10 repelling beads joined by 9 springs into a star with arms of 1, 1, 1, 3 and 3 springs

Classical beads a to j move in three dimensions. Each of the springs ab, bc, cd, de, df, dg, dh, hi, ij has the energy r²/2, and each of the 45 pairs of beads adds 1/r, r being their distance. Springs can cross. Enclose the lowest energy E₀.

Bounds are rounded outwards (lower ones down, upper ones up), the best c down, and energies in other dimensions up. Unless stated otherwise, gaps come from the printed bounds.

For any w > 0, 1/r ≥ m(w) − wr²/2 with m = (3/2)w^(1/3), and equality at w = 1/r³. Giving each pair a weight w leaves Σ m(w) plus a quadratic form in the positions, with the matrix Ω = L − L(w), where L is the springs' graph Laplacian and L(w) that of the weights. So Ω ⪰ 0 proves E₀ ≥ Σ m(w).

Equal weights. The degrees are 1, 2, 2, 5, 1, 1, 1, 2, 2, 1, and det(λ − L) = λ(λ − 1)²(λ³ − 5λ² + 6λ − 1)(λ⁴ − 11λ³ + 36λ² − 39λ + 10). Its lowest nonzero root, 0.19806, must cover the eigenvalue 10w of L(w), so w = 0.0198 (rounded down) and E₀ ≥ 18.26.

Paths. There are 9, 14, 10, 9, 2, 1 pairs at graph distances D = 1, 2, 3, 4, 5, 6. Try w = c/D³. By Cauchy–Schwarz a pair's r² is at most D times the sum of r² along a shortest path, so it loads each spring there by c/D², shared equally among such paths. The loads, divided by c, are
cd dh: 1 + 5/4 + 6/9 + 6/16 + 2/25 + 1/36 = 3.3994
bc hi: 1 + 2/4 + 5/9 + 5/16 + 2/25 + 1/36 = 2.4758
de df dg: 1 + 4/4 + 2/9 + 2/16 = 2.3472
ab ij: 1 + 1/4 + 1/9 + 4/16 + 1/25 + 1/36 = 1.6789
Loads up to 1 keep Ω ⪰ 0, so c ≈ 0.2942. The unrounded c gives m ≈ 0.9976, 0.4988, 0.3325, 0.2494, 0.1995, 0.1663 and E₀ ≥ 22.09. Testing Ω directly allows c = 0.3934, for 24.34.

Free weights. E is convex in the Gram matrix of the beads, so its minimum in 9 dimensions is easy to find, and its unrounded distances give the best w, here rounded down.
pairs | D | r | w | m | r in 3D
ab ij | 1 | 1.160 | 0.641 | 1.2933 | 1.16
bc hi | 1 | 1.375 | 0.384 | 1.0903 | 1.38
cd dh | 1 | 1.675 | 0.212 | 0.8944 | 1.71
de df dg | 1 | 1.326 | 0.429 | 1.1313 | 1.30
ac hj | 2 | 2.534 | 0.0614 | 0.5918 | 2.54
bd di | 2 | 3.049 | 0.0352 | 0.4916 | 3.09
ce cf cg eh fh gh | 2 | 2.335 | 0.0785 | 0.6423 | 2.15
ch | 2 | 3.005 | 0.0368 | 0.4989 | 3.43
ef eg fg | 2 | 2.048 | 0.116 | 0.7315 | 2.25
ad dj | 3 | 4.208 | 0.0134 | 0.3563 | 4.25
be bf bg ei fi gi | 3 | 3.551 | 0.0223 | 0.4222 | 3.35
bh ci | 3 | 4.298 | 0.0125 | 0.3481 | 4.81
ae af ag ej fj gj | 4 | 4.645 | 0.00998 | 0.3229 | 4.45
ah cj | 4 | 5.423 | 0.00626 | 0.2764 | 5.97
bi | 4 | 5.519 | 0.00594 | 0.2717 | 6.19
ai bj | 5 | 6.600 | 0.00347 | 0.2271 | 7.35
aj | 6 | 7.649 | 0.00223 | 0.1960 | 8.51
Ω has the diagonal 0.242, 0.851, 1.052, 3.192, 0.117, 0.117, 0.117, 1.052, 0.851, 0.242, and exact elimination finds only the positive pivots 0.242, 0.319, 0.172, 0.328, 0.002, 0.002, 0.002, 0.157, 0.008. So E₀ ≥ 26.01. Weights of 14 digits (<0.01 s) give 26.031, and with the best of 150 descents in 3D,
26.031 ≤ E₀ ≤ 26.127.

Relative to the upper bound, the gap is 30% with equal weights, 15% with paths, 6.8% with the best c and 0.37% with free weights. The relaxed optimum spans 4 dimensions (numerically), with Σx² = 49.0, 8.35, 2.10, 2.10 along its principal axes. The trial has Σx² = 61.2, 2.52, 2.52. Of the gap, from unrounded values, 1.1% is the quadratic form Ω, and the tangents lose 98.9%, led by the rows of ce (26.9%), ef (20.3%) and bh (9.5%). The best energies found in 1D (35.540) and in 2D (26.491) obey the same bound.